Which solvable potential comes closest to a Coulomb-plus-square-root potential for charmonium?

In the continuum in three dimensions, H = −0.625∇² + V(r), in GeV and GeV⁻¹, for two quarks of mass 1.6, with V(r) = −0.2/r + 0.7√r. With n radial nodes, bound the levels (n = 0, ℓ = 3), (n = 2, ℓ = 1), (n = 0, ℓ = 4) and (n = 3, ℓ = 0) by pointwise comparison with solvable potentials. Errors, in brackets, are relative to the kinetic energy.

Bounds are rounded outwards (lower ones down, upper ones up). Errors and the gap come from the printed numbers.

Let U be V plus the centrifugal term. If U − W ≥ c everywhere, min–max puts each level above c plus W's level, and U − W ≤ c puts it below. Each c is proved in interval arithmetic, for rounded parameters. Only some of the forms tried are listed. On each side the last is the best, leaving aside any that barely improves on a simpler one. Errors are measured from the middle of the node count's interval.

For n = 0, ℓ = 3, U = −0.2/r + 0.7√r + 7.5/r², and a validated node count gives 1.98163 < E < 1.98164, with a kinetic energy near 0.421.
- The Coulomb form, W = 0.625[s(s − 1)/r² − b/r], has the level 0.625[−b²/(2n + 2s)²]. With s = 4 and b = 6.45: W = 7.5/r² − 4.03125/r and U − W ≥ 2.3313, tightest at r ≈ 4.9. Adding 0.625[−(6.45/8)²] ≈ −0.4063 gives E ≥ 1.925 (13%).
- The Pöschl–Teller form, W = 0.625[α²s(s − 1)/sinh²(αr) − α²b(b + 1) sech²(αr)], has the level 0.625[−α²(b − s − 2n)²] if b > s + 2n. With α = 0.13, s = 3.58 and b = 10.9: W = 0.097559475/sinh²(0.13r) − 1.370061875 sech²(0.13r) and U − W ≥ 2.54376, tightest at r ≈ 6.7. Adding 0.625[−(0.13·7.32)²] ≈ −0.565964 gives E ≥ 1.9777 (0.93%).
- From below, the search found no gain from moving s away from 4 in the Coulomb form.
- The oscillator form, W = 0.625[s(s − 1)/r² + b²r²], has the level 0.625[b(4n + 2s + 1)]. With s = 4 and b = 0.151: W = 7.5/r² + 0.014250625r² and U − W ≤ 1.1743, tightest at r ≈ 5.5. Adding 0.625[0.151·9] ≈ 0.8494 gives E ≤ 2.024 (10%).
- The trigonometric Rosen–Morse form, W = 0.625[s(s − 1)α²/sin²(αr) − bα cot(αr)], has the level 0.625[−b²/(2n + 2s)² + α²(n + s)²] inside a wall at π/α. With α = 0.17, s = 4.94 and b = 7.19: W = 0.351561275/sin²(0.17r) − 0.7639375 cot(0.17r) and U − W ≤ 1.87503, tightest at r ≈ 6.5. Adding 0.625[0.8398² − (7.19/9.88)²] ≈ 0.10979 gives E ≤ 1.9849 (0.78%).
- From above, the search found no gain from moving s away from 4 in the oscillator form.
The gap is 1.7%. This is how far the two best curves lie from U:
r | 2.7 | 3.9 | 5.2 | 6.8 | 8.6
probability inside r | 2% | 16% | 49% | 85% | 98%
Pöschl–Teller, below | 0.01527 | 0.00231 | 0.00255 | 0.00005 | 0.01299
trigonometric Rosen–Morse, above | 0.01527 | 0.00062 | 0.00141 | 0.00020 | 0.01639

For n = 2, ℓ = 1, U = −0.2/r + 0.7√r + 1.25/r², and a validated node count gives 2.2063 < E < 2.2064, with a kinetic energy near 0.467.
- Coulomb, with s = 2 and b = 6.45: W = 1.25/r² − 4.03125/r and U − W ≥ 2.3313, tightest at r ≈ 4.9. Adding 0.625[−(6.45/8)²] ≈ −0.4063 gives E ≥ 1.925 (60%).
- Pöschl–Teller, with α = 0.14, s = 1.68 and b = 11.1: W = 0.0139944/sinh²(0.14r) − 1.6452975 sech²(0.14r) and U − W ≥ 2.5384, tightest at r ≈ 1.6 and 8.4. Adding 0.625[−(0.14·5.42)²] ≈ −0.3599 gives E ≥ 2.178 (6.1%).
- Oscillator, with s = 2 and b = 0.121: W = 1.25/r² + 0.009150625r² and U − W ≤ 1.3763, tightest at r ≈ 7.3. Adding 0.625[0.121·13] ≈ 0.9831 gives E ≤ 2.360 (33%).
- Trigonometric Rosen–Morse, with α = 0.19, s = 2.87 and b = 5.24: W = 0.12109068125/sin²(0.19r) − 0.62225 cot(0.19r) and U − W ≤ 1.8859, tightest at r ≈ 1.8 and 8.4. Adding 0.625[0.9253² − (5.24/9.74)²] ≈ 0.3542 gives E ≤ 2.241 (7.4%).

For n = 0, ℓ = 4, U = −0.2/r + 0.7√r + 12.5/r², and a validated node count gives 2.16476 < E < 2.16477, with a kinetic energy near 0.453.
- Coulomb, with s = 5 and b = 8.46: W = 12.5/r² − 5.2875/r and U − W ≥ 2.5625, tightest at r ≈ 6.0. Adding 0.625[−(8.46/10)²] ≈ −0.4473 gives E ≥ 2.115 (11%).
- Pöschl–Teller, with α = 0.11, s = 4.51 and b = 13.4: W = 0.11971513125/sinh²(0.11r) − 1.45926 sech²(0.11r) and U − W ≥ 2.76009, tightest at r ≈ 4.4. Adding 0.625[−(0.11·8.89)²] ≈ −0.59768 gives E ≥ 2.1624 (0.52%).
- Oscillator, with s = 5 and b = 0.133: W = 12.5/r² + 0.011055625r² and U − W ≤ 1.2869, tightest at r ≈ 6.5. Adding 0.625[0.133·11] ≈ 0.9144 gives E ≤ 2.202 (8.2%).
- Trigonometric Rosen–Morse, with α = 0.14, s = 6.22 and b = 9.63: W = 0.3977379/sin²(0.14r) − 0.842625 cot(0.14r) and U − W ≤ 2.06757, tightest at r ≈ 4.6 and 7.6. Adding 0.625[0.8708² − (9.63/12.44)²] ≈ 0.09940 gives E ≤ 2.1670 (0.49%).

For n = 3, ℓ = 0, U = −0.2/r + 0.7√r, and a validated node count gives 2.3156 < E < 2.3157, with a kinetic energy near 0.491.
- Pöschl–Teller, with α = 0.16, s = 0.75 and b = 10.6: W = −0.003/sinh²(0.16r) − 1.96736 sech²(0.16r) and U − W ≥ 2.4738, tightest at r ≈ 0.65 and 8.8. Adding 0.625[−(0.16·3.85)²] ≈ −0.2372 gives E ≥ 2.236 (16%).
- Oscillator, with s = 1 and b = 0.11: W = 0.0075625r² and U − W ≤ 1.4717, tightest at r ≈ 8.2. Adding 0.625[0.11·15] ≈ 1.0313 gives E ≤ 2.503 (38%).
- Trigonometric Rosen–Morse, with α = 0.19, s = 2.07 and b = 4.55: W = 0.04997368125/sin²(0.19r) − 0.5403125 cot(0.19r) and U − W ≤ 1.955, tightest at r ≈ 1.3 and 9.6. Adding 0.625[0.9633² − (4.55/10.14)²] ≈ 0.4541 gives E ≤ 2.410 (19%).

By these comparisons, the step from (n = 0, ℓ = 4) up to (n = 2, ℓ = 1) is between 0.011 and 0.079, which proves their order.